He⁺ in a spherical cavity with a harmonic potential and a Robin wall: Temple and Lehmann bounds

In atomic units, H = −½∇² − 2/r + 0.125r² acts in the 3D continuum region r < 3, with ∂ψ/∂r = −ψ at r = 3. Enclose E, the lowest level with ℓ = 0. Levels are counted within that sector.

Bounds, including intermediate ones, are rounded outwards (lower ones down, upper ones up). Gaps and percentages come from the printed numbers.

If E < ρ ≤ E₂, the second level, then (H − E)(H − ρ) ≥ 0. That gives Temple's E ≥ ⟨H⟩ − variance/(ρ − ⟨H⟩) whenever ⟨H⟩ < ρ. A polynomial with one node whose local energy Hψ/ψ is proved to exceed 0.17 shows that E₂ does too. Rounding down, take ρ = 0.1.

Put r = 3x and write the radial function as f(x). On 0 < x < 1,
  Hf = [−4x f″ − 8f′ − (48 − 81x³)f]/(72x).
The measure is x² dx, and f needs f′(1) = −3f(1). The first four basis functions are
  f₁ = 4 − 3x,  Hf₁ = −(7/3)/x + 2 + (9/2)x² − (27/8)x³
  f₂ = 5x − 4x²,  Hf₂ = −(5/9)/x − 2 + (8/3)x + (45/8)x³ − (9/2)x⁴
  f₃ = 6x² − 5x³,  Hf₃ = −2 − (2/3)x + (10/3)x² + (27/4)x⁴ − (45/8)x⁵
  f₄ = 7x³ − 6x⁴,  Hf₄ = −(14/3)x + 2x² + 4x³ + (63/8)x⁵ − (27/4)x⁶
i, j | ⟨fᵢ, fⱼ⟩ | ⟨fᵢ, Hfⱼ⟩ | ⟨Hfᵢ, Hfⱼ⟩
1, 1 | 17/15 | −521/840 | 3473/2016
1, 2 | 4/5 | −1009/5040 | 741/896
2, 2 | 13/21 | 43/3780 | 1008893/1995840
1, 3 | 64/105 | −151/3360 | 34655/66528
2, 3 | 1/2 | 953/10080 | 838183/1995840
3, 3 | 53/126 | 69/440 | 58147/135135
1, 4 | 41/84 | 13/560 | 552703/1330560
2, 4 | 5/12 | 1801/13860 | 4169071/10378368
3, 4 | 13/36 | 10249/55440 | 1595357/3459456
4, 4 | 157/495 | 5479/25740 | 1529543/2882880

Alone, f₁ has ⟨H⟩ = −521/952 ≈ −0.547 and variance 1.221. Subtracting 1.221/0.647 ≈ 1.89 gives E ≥ −2.44.
The 2×2 secular equation 1564416ε² + 1289056ε − 1197305 = 0 has roots −1.3789 and 0.55500 (rounded up), so E ≤ −1.3789. Lehmann's vector, which maximizes the Temple bound, is near
  f = 2f₁ − f₂ = 8 − 11x + 4x²,
  Hf = −(37/9)/x + 6 − (8/3)x + 9x² − (99/8)x³ + (9/2)x⁴,
with ⟨H⟩ = −1577/1845 ≈ −0.855 and variance 1.363. Subtracting 1.363/0.955 ≈ 1.43 gives E ≥ −2.29.
The 3×3 secular equation ε³ − 0.661683ε² − 3.82130ε + 0.832916 ≈ 0 has roots −1.7672, 0.21266 and 2.2163 (rounded up), so E ≤ −1.7672. Lehmann's vector is near
  f = f₁ + f₂ − f₃ = 4 + 2x − 10x² + 5x³,
  Hf = −(26/9)/x + 2 + (10/3)x + (7/6)x² + (9/4)x³ − (45/4)x⁴ + (45/8)x⁵,
with ⟨H⟩ = −79139/129228 ≈ −0.612 and variance 1.189. Subtracting 1.189/0.712 ≈ 1.67 gives E ≥ −2.29.
The 4×4 secular equation ε⁴ − 5.58644ε³ − 2.54765ε² + 20.1644ε − 3.34019 ≈ 0 has roots −1.8913, 0.17067, 1.9215 and 5.3857 (rounded up), so E ≤ −1.8913. Lehmann's vector is near
  f = 11f₁ − 34f₂ + 41f₃ − 17f₄ = 44 − 203x + 382x² − 324x³ + 102x⁴,
  Hf = −(61/9)/x + 8 − (116/3)x + (913/6)x² − (2371/8)x³ + (1719/4)x⁴ − (729/2)x⁵ + (459/4)x⁶,
with ⟨H⟩ ≈ −1.5832 and variance 0.95619. Subtracting 0.95619/1.6832 ≈ 0.5681 gives E ≥ −2.152.

More polynomials close the gap, which is given relative to Δ = E₂ − E ≈ 2.08:
functions | Ritz upper | Temple with Ritz's vector | Lehmann lower | gap/Δ | seconds
1 | −0.5 | −2.5 | −2.5 | 0.96 | 0.001
2 | −1.37 | −2.78 | −2.29 | 0.44 | 0.002
3 | −1.76 | −2.66 | −2.27 | 0.25 | 0.004
4 | −1.89 | −2.17 | −2.15 | 0.13 | 0.004
6 | −1.9128 | −1.9170 | −1.9152 | 0.0012 | 0.007
8 | −1.9129767 | −1.9129932 | −1.9129842 | 3.6e-6 | 0.01
11 | −1.91297701431 | −1.91297701536 | −1.91297701469 | 1.8e-10 | 0.02

At ρ = 0.1, raising the lower bound from −2.15 to −1.91297701469 closes 91% of the 4-function gap.

Local-energy bounds on the same level with ∂ψ/∂r = −σψ at r = 3:
σ | lower | upper
0 | −1.9139 | −1.9138
0.3 | −1.9136 | −1.9135
3 | −1.9124 | −1.9123
∞ (ψ = 0) | −1.9115 | −1.9114